The ground-state spin of Fe₆ as a doubly bridged pair of triangles

All 6 sites are Fe³⁺ (s = 5/2). H = Σ J Sᵢ·Sⱼ over 8 bonds (model values, cm⁻¹):
J = 60 on 1–3, 2–3, 4–5, 5–6
J = 20 on 1–2, 2–5, 3–4, 4–6
Without diagonalizing, which total spin from 0 to 15 has the least energy E(S)? M is the total Sᶻ.

Bounds are rounded outwards (lower ones down, upper ones up). Differences and the percentage come from the printed bounds.

Lieb–Mattis fails on the loop 1–2–3–1, with its 3 antiferromagnetic bonds. A best collinear state turns 3, 5 down and frustrates 1–2, 4–6, for an energy −2000 + 2×250 = −1500 and |M| = 5.

S(A) sums the spins on the sites A, and a ⊗ b → c gives the sizes of two spins and of their sum. In a coupled state Sᵢ acts as gᵢS(A) (projection theorem), with g = 1 at first. Joining A to B adds the energy K times the product S(A)·S(B), where K = Σ J gᵢgⱼ over the bonds between them:
  Align S(1,2) to 5: g = 1/2, inner bonds 20×6.25 = 125.
  Align S(4,6) to 5: g = 1/2, inner bonds 20×6.25 = 125.
  S(4,6) with S₅, 5 ⊗ 5/2 → 5/2: product (8.75 − 30 − 8.75)/2 = −15, K = 2×60×(1/2) = 60, energy −900; g scales by (30 − 15)/8.75 = 12/7 and −5/7.
  S(1,2) with S(4,5,6), 5 ⊗ 5/2 → 15/2: product (63.75 − 30 − 8.75)/2 = 12.5, K = 20×(−5/7)×(1/2) = −50/7, energy −625/7; g scales by (30 + 12.5)/63.75 = 2/3 and 1/3.
  S(1,2,4,5,6) with S₃, 15/2 ⊗ 5/2 → 5: product (30 − 63.75 − 8.75)/2 = −21.25, K = 2×60×(1/3) + 20×(2/7) = 320/7, energy −6800/7.
So min E ≤ 2×125 − 900 − 625/7 − 6800/7 = −11975/7, with S = 5. A matrix-product state certifies E(5) ≤ −1757.3. Any sector with a lower bound above that is out.

Split H − 220M into solvable pieces, whose minima add up to a lower bound. M′ is a piece's own M:
  30 S₃·S(1,2) − 105M′ is least at 5/2 ⊗ 5 → 5/2: 30×(−15) − 105×(5/2) = −712.5; likewise S₅·S(4,6)
  10 S₃·S(1,4) − 35M′ is least at 5/2 ⊗ 5 → 5/2: 10×(−15) − 35×(5/2) = −237.5; likewise S₅·S(2,6)
  10 S(1,2,3)² − 70M′ is least at spin 5/2: 10×8.75 − 70×(5/2) = −87.5; likewise S(4,5,6)²
  10 S(2,4)·S(3,5) − 10M′ is least at 5 ⊗ 5 → 0: 10×(−30) − 10×0 = −300
Bonds in several pieces get their full J: 30 + 20 + 10 = 60 on 1–3, 2–3; 2×10 = 20 on 2–5 (and bonds equivalent by symmetry). The pieces' fields total 105 + 70 + 35 = 210 on 1, 6; 105 + 70 + 35 + 10 = 220 on 2, 3, 4, 5. The field missing on single spins costs at most 2×10×(5/2) = 50. Subtract the squares' s(s+1) terms, 525. The sum is −2×712.5 − 2×237.5 − 2×87.5 − 300 − 50 − 525 = −2950, so at M = S, E(S) ≥ −2950 + 220S. That reaches −1757.3 at S ≈ 5.42, and excludes S ≥ 6.

A moment bound minimizes ⟨H⟩ requiring only ⟨O†O⟩ ≥ 0 for spin polynomials O of a given degree (at degree 3, scalars and vectors on connected sites), and that S² acts as S(S+1) in the moments used. Optimality adds two facts about a sector's lowest state: ⟨[H, Sᵢ·Sⱼ×Sₖ]⟩ = 0, and ⟨[O, [H, O]]⟩ ≥ 0 for O = Σ c Sᵢ·Sⱼ. Certified bounds on E(S) (costs are for S = 5), with a dash where one wasn't run:
S | multiplets | degree 1 (9 moments, <0.1 s) ≥ | degree 2 (75, <0.1 s) ≥ | + optimality (75, 0.1 s) ≥ | + degree 3 (279, 0.3 s) ≥ | trial ≤
0 | 111 | −1658.5 | – | – | – | –
1 | 315 | −1797.3 | −1556.4 | – | – | –
2 | 475 | −1883.9 | −1622.1 | – | – | –
3 | 575 | −1958.0 | −1676.3 | – | – | –
4 | 609 | −2022.4 | −1721.3 | −1720.4 | −1715.1 | −1714.4
5 | 581 | −2078.1 | −1758.3 | −1758.2 | −1757.4 | −1757.3
6 | 505 | −1979.3 | −1546.5 | −1545.3 | −1538.1 | −1537.4
The spins not listed are already excluded.

Degree 1 removes S = 0; degree 2 removes S = 1 to 4. E(5) is enclosed to 0.1 cm⁻¹ (0.0057% of 1757.3). So the ground state has S = 5, as the collinear state suggests. The lowest level of another spin lies between −1715.1 + 1757.3 = 42.2 and −1714.4 + 1757.4 = 43 cm⁻¹ higher.

Uncertified mean ⟨Sᶻᵢ⟩ at M = S = 5 in the last relaxation (trial state in brackets): 2.25 (2.25) on {1,6}, 2.24 (2.24) on {2,4}, −1.99 (−1.99) on {3,5}.